Symmetry sectors of the spin-1/2 XXZ model on a graph of five sites and five bonds

The bonds ⟨ij⟩ are 1–2, 2–3, 2–4, 2–5, 4–5. H = Σ J [SᵢˣSⱼˣ + SᵢʸSⱼʸ + Δ SᵢᶻSⱼᶻ], in the sector whose total Sᶻ is N below its maximum. Enclose the lowest eigenvalue E₀, and find its symmetry, for
  (a) N = 2; J = 8 on 1–2, 2–3 and 4 elsewhere; Δ = 1
  (b) N = 2; J = 4; Δ = 4

Bounds are rounded outwards (lower ones down, upper ones up), and the distance from E₀ to the levels of any other sector is rounded down.

(a) Split the 10 states by their signs under the site swap (1 3)(4 5) and the site swap (1 3). In a sector, the amplitudes of a few configurations fix the rest, and each row below gives Hψ at one of them.

Sector (+ +), on ↓↓↑↑↑, ↓↑↓↑↑, ↓↑↑↓↑, ↑↓↑↓↑, ↑↑↑↓↓: [[−1, 4, 4, 0, 0], [8, −1, 0, 0, 0], [2, 0, 1, 4, 0], [0, 0, 8, −3, 2], [0, 0, 0, 4, 3]]. Its characteristic polynomial is x⁵ + x⁴ − 90x³ + 38x² + 1881x − 3367 = (x − 7)(x² + 4x − 37)(x² + 4x − 13). The factor x² + 4x − 37 first vanishes at −2 − √41 ≈ −8.40 and x² + 4x − 13 first vanishes at −2 − √17 ≈ −6.12. The lowest root is −2 − √41 ≈ −8.4031.

Sector (+ −), on ↓↑↑↓↑: one level, −3.

Sector (− +), on ↓↑↑↓↑, ↑↓↑↓↑: [[−3, 4], [8, −7]]. Its polynomial is x² + 10x − 11 = (x − 1)(x + 11). The lowest root is −11.

Sector (− −), on ↓↓↑↑↑, ↓↑↑↓↑: [[−1, 4], [2, 1]]. Each diagonal entry, less the sizes of the rest of its row, gives the start of a Gershgorin disc: −5, −1. So no level is below −5.

So E₀ = −11, in sector (− +). Every level of the other sectors is at least 2.59 higher. A bound from the fully symmetric sector alone would have been false.

(b) Split the 10 states by their signs under the site swap (1 3)(4 5) and the site swap (1 3).

Sector (+ +), on ↓↓↑↑↑, ↓↑↓↑↑, ↓↑↑↓↑, ↑↓↑↓↑, ↑↑↑↓↓: [[−4, 2, 4, 0, 0], [4, 4, 0, 0, 0], [2, 0, −2, 2, 0], [0, 0, 4, −10, 2], [0, 0, 0, 4, 4]]. Its polynomial is x⁵ + 8x⁴ − 76x³ − 272x² + 1632x = x(x⁴ + 8x³ − 76x² − 272x + 1632). At x = −11.5 − u, x⁴ + 8x³ − 76x² − 272x + 1632 is u⁴ + 38u³ + 441.5u² + 1433.5u + 32.0625, which has no zero for u ≥ 0, and at x = −11.4 it has the other sign, −106.9104. The factor x vanishes at 0. So the lowest root lies between −11.5 and −11.4.

Sector (+ −), on ↓↑↑↓↑: one level, −6.

Sector (− +), on ↓↑↑↓↑, ↑↓↑↓↑: [[−6, 2], [4, −14]]. Its polynomial is x² + 20x + 76. The lowest root is −10 − 2√6 ≈ −14.8990.

Sector (− −), on ↓↓↑↑↑, ↓↑↑↓↑: [[−4, 4], [2, −2]]. Gershgorin's discs start at −8, −4. So no level is below −8.

So E₀ = −10 − 2√6 ≈ −14.8990, in sector (− +). Every level of the other sectors is at least 3.39 higher. A bound from the fully symmetric sector alone would have been false.